Which solvable potential comes closest to a Coulomb, logarithmic and linear potential for bottom–charm mesons?

In the continuum in three dimensions, H = −0.4∇² + V(r), in GeV and GeV⁻¹, for a reduced mass of 1.25, with V(r) = −0.25/r + 0.2 ln r + 0.1r. With n radial nodes, bound the levels (n = 1, ℓ = 2), (n = 0, ℓ = 4), (n = 3, ℓ = 0) and (n = 0, ℓ = 6) by pointwise comparison with solvable potentials. Errors, in brackets, are relative to the kinetic energy.

Bounds are rounded outwards (lower ones down, upper ones up). Errors and the gap come from the printed numbers.

Let U be V plus the centrifugal term. If U − W ≥ c everywhere, min–max puts each level above c plus W's level, and U − W ≤ c puts it below. Each c is proved in interval arithmetic, for rounded parameters. Only some of the forms tried are listed. On each side the last is the best, leaving aside any that barely improves on a simpler one. Errors are measured from the middle of the node count's interval.

For n = 1, ℓ = 2, U = −0.25/r + 0.2 ln r + 0.1r + 2.4/r², and a validated node count gives 1.16162 < E < 1.16163, with a kinetic energy near 0.391.
- The Coulomb form, W = 0.4[s(s − 1)/r² − b/r], has the level 0.4[−b²/(2n + 2s)²]. With s = 3 and b = 7.39: W = 2.4/r² − 2.956/r and U − W ≥ 1.351, tightest at r ≈ 4.3. Adding 0.4[−(7.39/8)²] ≈ −0.3413 gives E ≥ 1.009 (39%).
- The Pöschl–Teller form, W = 0.4[α²s(s − 1)/sinh²(αr) − α²b(b + 1) sech²(αr)], has the level 0.4[−α²(b − s − 2n)²] if b > s + 2n. With α = 0.14, s = 2.6 and b = 12.7: W = 0.0326144/sinh²(0.14r) − 1.3640816 sech²(0.14r) and U − W ≥ 1.66723, tightest at r ≈ 6.6. Adding 0.4[−(0.14·8.1)²] ≈ −0.51438 gives E ≥ 1.1528 (2.3%).
- From below, the search found no gain from moving s away from 3 in the Coulomb form.
- The oscillator form, W = 0.4[s(s − 1)/r² + b²r²], has the level 0.4[b(4n + 2s + 1)]. With s = 3 and b = 0.181: W = 2.4/r² + 0.0131044r² and U − W ≤ 0.4491, tightest at r ≈ 5.5. Adding 0.4[0.181·11] ≈ 0.7964 gives E ≤ 1.246 (22%).
- The trigonometric Rosen–Morse form, W = 0.4[s(s − 1)α²/sin²(αr) − bα cot(αr)], has the level 0.4[−b²/(2n + 2s)² + α²(n + s)²] inside a wall at π/α. With α = 0.22, s = 3.82 and b = 6.67: W = 0.208553664/sin²(0.22r) − 0.58696 cot(0.22r) and U − W ≤ 0.91328, tightest at r ≈ 2.2 and 6.6. Adding 0.4[1.0604² − (6.67/9.64)²] ≈ 0.25828 gives E ≤ 1.1716 (2.6%).
- From above, the search found no gain from moving s away from 3 in the oscillator form.
The gap is 4.8%. This is how far the two best curves lie from U:
r | 1.6 | 2.5 | 5.7 | 7.1 | 8.6
probability inside r | 2% | 15% | 50% | 85% | 98%
Pöschl–Teller, below | 0.0266 | 0.0041 | 0.0039 | 0.0013 | 0.0256
trigonometric Rosen–Morse, above | 0.0344 | 0.0020 | 0.0037 | 0.0023 | 0.0465

For n = 0, ℓ = 4, U = −0.25/r + 0.2 ln r + 0.1r + 8/r², and a validated node count gives 1.21789 < E < 1.21790, with a kinetic energy near 0.395.
- Coulomb, with s = 5 and b = 9.69: W = 8/r² − 3.876/r and U − W ≥ 1.5468, tightest at r ≈ 5.1. Adding 0.4[−(9.69/10)²] ≈ −0.3756 gives E ≥ 1.171 (12%).
- Pöschl–Teller, with α = 0.11, s = 4.48 and b = 16.9: W = 0.075457536/sinh²(0.11r) − 1.4641484 sech²(0.11r) and U − W ≥ 1.96282, tightest at r ≈ 4.1 and 6.5. Adding 0.4[−(0.11·12.42)²] ≈ −0.74660 gives E ≥ 1.2162 (0.43%).
- Oscillator, with s = 5 and b = 0.18: W = 8/r² + 0.01296r² and U − W ≤ 0.4536, tightest at r ≈ 5.5. Adding 0.4[0.18·11] ≈ 0.7920 gives E ≤ 1.246 (7.1%).
- Trigonometric Rosen–Morse, with α = 0.18, s = 6.07 and b = 9.83: W = 0.398842704/sin²(0.18r) − 0.70776 cot(0.18r) and U − W ≤ 1.0047, tightest at r ≈ 3.9 and 6.5. Adding 0.4[1.0926² − (9.83/12.14)²] ≈ 0.21525 gives E ≤ 1.2200 (0.53%).

For n = 3, ℓ = 0, U = −0.25/r + 0.2 ln r + 0.1r, and a validated node count gives 1.3553 < E < 1.3554, with a kinetic energy near 0.455.
- Pöschl–Teller, with α = 0.19, s = 0.71 and b = 10.6: W = −0.002973196/sinh²(0.19r) − 1.7755424 sech²(0.19r) and U − W ≥ 1.4868, tightest at r ≈ 7.3. Adding 0.4[−(0.19·3.89)²] ≈ −0.2185 gives E ≥ 1.268 (19%).
- Oscillator, with s = 1 and b = 0.155: W = 0.00961r² and U − W ≤ 0.5826, tightest at r ≈ 7.0. Adding 0.4[0.155·15] ≈ 0.9300 gives E ≤ 1.513 (35%).
- Trigonometric Rosen–Morse, with α = 0.24, s = 1.88 and b = 4.6: W = 0.038117376/sin²(0.24r) − 0.4416 cot(0.24r) and U − W ≤ 0.9807, tightest at r ≈ 1.0 and 8.0. Adding 0.4[1.1712² − (4.6/9.76)²] ≈ 0.4598 gives E ≤ 1.441 (19%).

For n = 0, ℓ = 6, U = −0.25/r + 0.2 ln r + 0.1r + 16.8/r², and a validated node count gives 1.49049 < E < 1.49050, with a kinetic energy near 0.462.
- Coulomb, with s = 7 and b = 14.9: W = 16.8/r² − 5.96/r and U − W ≥ 1.9025, tightest at r ≈ 6.6. Adding 0.4[−(14.9/14)²] ≈ −0.4531 gives E ≥ 1.449 (9.0%).
- Pöschl–Teller, with α = 0.085, s = 6.38 and b = 24.3: W = 0.099197516/sinh²(0.085r) − 1.7767431 sech²(0.085r) and U − W ≥ 2.4173, tightest at r ≈ 5.3. Adding 0.4[−(0.085·17.92)²] ≈ −0.92806 gives E ≥ 1.4892 (0.28%).
- Oscillator, with s = 7 and b = 0.154: W = 16.8/r² + 0.0094864r² and U − W ≤ 0.5887, tightest at r ≈ 7.0. Adding 0.4[0.154·15] ≈ 0.9240 gives E ≤ 1.513 (4.9%).
- Trigonometric Rosen–Morse, with α = 0.14, s = 8.61 and b = 15.4: W = 0.513693264/sin²(0.14r) − 0.8624 cot(0.14r) and U − W ≤ 1.23054, tightest at r ≈ 8.1. Adding 0.4[1.2054² − (15.4/17.22)²] ≈ 0.26128 gives E ≤ 1.4919 (0.30%).

By these comparisons, the step from (n = 1, ℓ = 2) up to (n = 0, ℓ = 4) is between 0.044 and 0.068, which proves their order.